Temple's bound by hand for the lowest S level of charges −3, −1, +7 with masses 5, 1, 20

Particles 1, 2 and 3 have charges −3, −1, +7 and masses 5, 1, 20, and move in continuous space. With ħ = 1,
H = p₁²/10 + p₂²/2 + p₃²/40 − 21/r₁ − 7/r₂ + 3/r₁₂,
where r₁ and r₂ are measured from particle 3 and p₃ = −p₁ − p₂.
The S sector has L = 0 and even parity. Its continuum starts at E∞ = −882, the 1s energy of the pair (1, 3), whose reduced mass is 4. Enclose its lowest level E₁ with a single exponential, relative to the binding energy B = E∞ − E₁.

Bounds are rounded outwards (lower ones down, upper ones up). Gaps and the final percentages come from the printed numbers.

Removing the recoil. Particle 3's kinetic energy and a share of particle 1's attraction form a hydrogenic problem, so p₃²/40 − 4.2/r₁ ≥ −20 × 4.2²/2. That leaves an atom with a fixed centre:
H ≥ H′ = p₁²/10 + p₂²/2 − 16.8/r₁ − 7/r₂ + 3/r₁₂ − 176.4

The next level. Removing the positive term 3/r₁₂ lowers the first levels to −906.5 (1s1s), −888.125 (1s2s) and −884.7222… (1s3s). On 1s1s and 1s2s, r₁₂ has the matrix D ≈ [0.21527, −0.079610; −0.079610, 0.85739], and by Cauchy–Schwarz 1/r₁₂ is at least the operator that is D⁻¹ on them and 0 elsewhere (Bazley's projection). Adding 3D⁻¹ to their energies gives [−892.0685, 1.3400; 1.3400, −884.5016], with eigenvalues −892.299 and −884.271. 1s3s and the higher states stay put, so, rounding down, E₂ ≥ −884.73. With no level in between, (H − E₁)(H + 884.73) ≥ 0, which is Temple's E₁ ≥ ⟨H⟩ − σ²/(−884.73 − ⟨H⟩) for a state with ⟨H⟩ < −884.73 and variance σ².

An uncorrelated function. Take φ = exp(−84r₁ − 1.6r₂), with θᵢ the angle at particle i:
Hφ/φ = −883.344 − 5.32/r₂ + 3/r₁₂ − 6.72 cos θ₃.
Here ⟨1/r₂⟩ = 1.6, ⟨1/r₁₂⟩ ≈ 1.5989 and ⟨cos θ₃⟩ = 0, so ⟨H⟩ ≈ −883.3440 − 8.5120 + 4.7967 = −887.0593, which rounds up to −887.059. Also ⟨1/r₁₂²⟩ ≈ 5.0961, ⟨1/r₂²⟩ = 5.12, ⟨1/(r₂r₁₂)⟩ ≈ 4.9773, ⟨cos² θ₃⟩ = 1/3 and ⟨cos θ₃/r₁₂⟩ ≈ 0.028799. The covariances of 1/r₂, 1/r₁₂ and cos θ₃ are
[2.56, 2.42, 0; 2.42, 2.54, 0.0288; 0, 0.0288, 0.333].
Weighted by the coefficients in Hφ/φ, the diagonal gives 72.5 + 22.9 + 15.0 and the cross terms −78.4, so σ² ≈ 32.0. Subtracting 32.0/2.329 gives −900.80 ≤ E₁ ≤ −887.059.

A correlated function. Take φ = exp(−84r₁ − 1.4r₂ − 0.3r₁₂):
Hφ/φ = −883.083 − 5.53/r₂ + 3.36/r₁₂ − 5.04 cos θ₁ − 0.42 cos θ₂ − 5.88 cos θ₃.
Here ⟨1/r₂⟩ ≈ 1.69977, ⟨1/r₁₂⟩ ≈ 1.69891, ⟨cos θ₁⟩ ≈ 0.0166537, ⟨cos θ₂⟩ ≈ 0.999221 and ⟨cos θ₃⟩ ≈ 0.00356865, so ⟨H⟩ ≈ −883.08300 − 9.39973 + 5.70834 − 0.08393 − 0.41967 − 0.02098 = −887.29897, which rounds up to −887.298. The covariances of 1/r₂, 1/r₁₂, cos θ₁, cos θ₂ and cos θ₃ are
[2.8855, 2.7214, 0.032398, −0.0061845, −2.2088e-5; 2.7214, 2.8691, −1.0246e-4, −0.0061474, 0.032398; 0.032398, −1.0246e-4, 0.33329, −7.3183e-5, −0.33290; −0.0061845, −0.0061474, −7.3183e-5, 5.6773e-5, −7.3625e-5; −2.2088e-5, 0.032398, −0.33290, −7.3625e-5, 0.33335].
Weighted by the coefficients in Hφ/φ, the diagonal gives 88.241 + 32.391 + 8.466 + 0.00001 + 11.525 and the cross terms −120.347, so σ² ≈ 20.28. Subtracting 20.28/2.568 gives −895.20 ≤ E₁ ≤ −887.298.

For scale, a separate calculation with 111 Hylleraas terms gives −889.7285 ≤ E₁ ≤ −889.7266, whose upper end gives B ≈ 7.73. These are several choices of exp(−αr₁ − βr₂ + γr₁₂), some tuned on a coarse grid:
choice | α, β, γ | E₁ ≤ | σ² | E₁ ≥ | gap/B
hydrogenic | 84, 20/3, 0 | −885.541 | 562 | −1579 | 90
tuned for ⟨H⟩ at γ = 0 | 84, 3.8, 0 | −889.66 | 98.8 | −909.71 | 2.6
tuned for Temple at γ = 0 | 84, 1.6, 0 | −887.059 | 32.0 | −900.80 | 1.8
tuned for ⟨H⟩ | 84, 3.2, −0.65 | −889.71 | 44.2 | −898.59 | 1.1
tuned for Temple | 84, 1.4, −0.3 | −887.298 | 20.28 | −895.20 | 1.0
exact cusps | 84, 20/3, 2.5 | −888.34 | 1620 | −1338 | 58

One more term, ψ = (1 + t f) exp(−84r₁ − 1.4r₂ − 0.3r₁₂), with t chosen for the lower bound:
f | t | E₁ ≤ | σ² | E₁ ≥ | gap/B
r₂² | 0.069 | −887.026 | 18.56 | −895.11 | 1.0
The table leaves out f = r₁₂, r₁₂², r₁r₂ cos θ₃, (r₁ − r₂)², r₁r₂, r₁, r₂ and (r₁₂ − r₂), each of which removes under 3% of the lower bound's error. For f = r₂², in Lehmann's form, E₁ ≥ −884.73 + ‖(H + 884.73)ψ‖²/⟨ψ|H + 884.73|ψ⟩ ≈ −884.73 − (26.88 + 8.252t + 23.51t²)/(2.569 + 1.393t − 2.074t²), which at t = 0.069 is at least −895.11.

Measured from −889.7266, that function's upper bound is 35% of B higher and its lower bound 70% lower, against 220% without repulsion. Bazley's small matrix itself gives E₁ ≥ −892.30, which is 33% lower, and so beats every Temple bound from these one- and two-term functions.